Bose–Hubbard model on the tetragonal lattice at filling 1

Each site of the infinite tetragonal lattice (square layers directly above one another) holds any number of bosons, n = b†b. A site has 4 in-plane bonds and 2 interlayer bonds.
H = −Σ_in-plane K_ij − 0.1 Σ_interlayer K_ij + Σ u_i, with K_ij = b_i†b_j + h.c. and u = 5n(n − 1).
Bound e, the lowest energy per site at mean density ⟨n⟩ = 1.

Bounds and percentage ranges are rounded outwards (lower ends down, upper ends up). Gaps and other percentages come from the printed numbers.

Anderson's bound writes H as a sum of overlapping cluster Hamiltonians h, each at least its lowest level. Single bonds need no chemical potential here. Each h conserves N = Σ n, so small N can be diagonalized (levels at or near the minimum are rounded down, to certified floors). For the tail of large N, h is bounded by a sum of one-site floors, since ±K_ij ≤ n_i + n_j.
An in-plane bond has h = −K₁₂ + (5/21)(u₁ + u₂). On |1, 1⟩, |2, 0⟩ (symmetrized) it is [0, −2; −2, 50/21]. For N = 0…2 the lowest levels are 0, −1, −1.1371. For whole n the floor is (25/21)n² − (46/21)n ≥ n − 2 on each end, so h ≥ N − 4, which is at least −1 from N = 3 on.
An interlayer bond has 0.1 times the h of an in-plane bond.
So e ≥ 2 × (−1.1371) − 0.1138 ≥ −2.388.

For the star of bonds around a site, let h be 0.59u − 1.68n at the centre, plus the mean of 0.4u − 0.84n − 2K over its 4 in-plane neighbours, plus the mean of 0.01u − 0.01n − 0.1K over its 2 interlayer neighbours. For N = 0…10 the lowest levels are 0, −2.188, −2.982, −3.546, −3.917, −4.084, −4.121, −4.1378, −4.128, −4.095, −4.037, and none is below −3.957 from there to N = 22. For whole n the floor is 2.95n² − 6.73n ≥ 0.29n − 4.07 on the centre, 0.5n² − 1.21n ≥ 0.29n − 1 on each of 4 tips and 0.025n² − 0.08n ≥ 0.29n − 1.365 on each of 2 tips, so h ≥ 0.29N − 10.8, which is at least −4.13 from N = 23 on. The stars add up to H with u replaced by u − 2.53n, so e ≥ 2.53 − 4.1378 ≥ −1.608.

Trial states bound e from above. The best Gutzwiller product of one-site states that was found has probabilities P(0), P(1), … ≈ 0.176, 0.657, 0.159, 0.008, <0.001, … with |⟨b⟩| = 0.86. From its unrounded amplitudes, on-site energy 1.8363 and hopping −3.1096 give e ≤ −1.273. Products of clusters of 2 sites, holding 1/4 of the in-plane bonds, give −1.298. Those of 4 sites, holding 1/2 of the in-plane bonds, give −1.327.

In the table, a cluster's bonds first have equal weights within a class, each with its share of its ends. Then each u, n and bond gets its own weight. The chemical potential is optimized for every entry. Sectors up to the listed N are certified one by one, on symmetric states, which hold the lowest level by Perron–Frobenius. Gaps from the reweighted bounds to −1.327 are relative to T = 3.12, the size of the hopping energy in the cluster product.
clusters | sites | N ≤ | states in the largest sector | e ≥ (equal) | e ≥ (reweighted) | gap | seconds
bonds | 2, 2 | 24 | 13 | −2.388 | −2.388 | 34% | 0.2
4-rings | 4, 4 | 8 | 45 | −1.918 | −1.837 | 16% | 0.1
stars | 7 | 26 | 35841 | −1.630 | −1.608 | 9.0% | 50

Once averaged over the lattice's symmetries, a state has the same ⟨n⟩, ⟨u⟩ and ⟨K⟩ throughout each class, and reweighting exploits that. The optimum of the equally weighted stars has these uncertified averages:
part | averages | its best share of the class's u or K
α: 1 site of degree 6 | ⟨n⟩ = 1.00, ⟨u⟩ = 1.70 | 0.59
β: 4 sites of degree 1 | ⟨n⟩ = 1.00, ⟨u⟩ = 1.43 | 0.40
γ: 2 sites of degree 1 | ⟨n⟩ = 0.99, ⟨u⟩ = 0.61 | 0.01
4 in-plane bonds α–β | ⟨K⟩ = 1.54 | 1.00
2 interlayer bonds α–γ | ⟨K⟩ = 0.96 | 1.00
After reweighting, ⟨u⟩ = 1.60 on sites, ⟨K⟩ = 1.54 on in-plane bonds and ⟨K⟩ = 1.22 on interlayer bonds. Leaving the weights of n or of u unoptimized gives −1.617 or −1.630. With all weights free, also making equivalent sites agree on every P(n) up to n = 4 adds nothing visible. At the reweighted optimum (−1.608) the 7-site cluster has N = 7, and P(n) ≈ 0.155, 0.695, 0.145, 0.005, <0.001, … on a site of degree 6, against 0.171, 0.665, 0.157, 0.007, <0.001, … in the cluster product. Thus −1.608 ≤ e ≤ −1.327, and the Gutzwiller bound is too high by 1.7% to 11% of T.

With the hopping scaled by s, using reweighted 4-rings:
s | e ≥ | Gutzwiller e ≤ | its largest |⟨b⟩|
1/4 | −0.114 | 0.000 | 0
1/2 | −0.473 | −0.058 | 0.53
3/4 | −1.072 | −0.556 | 0.78
5/4 | −2.696 | −2.090 | 0.90
3/2 | −3.608 | −2.963 | 0.92
2 | −5.518 | −4.809 | 0.95
As e is concave in s, the true hopping energy at s = 1 is at least (−5.518 + 1.327)/1 = −4.191 and at most (−1.327 + 0.473)/0.5 = −1.708.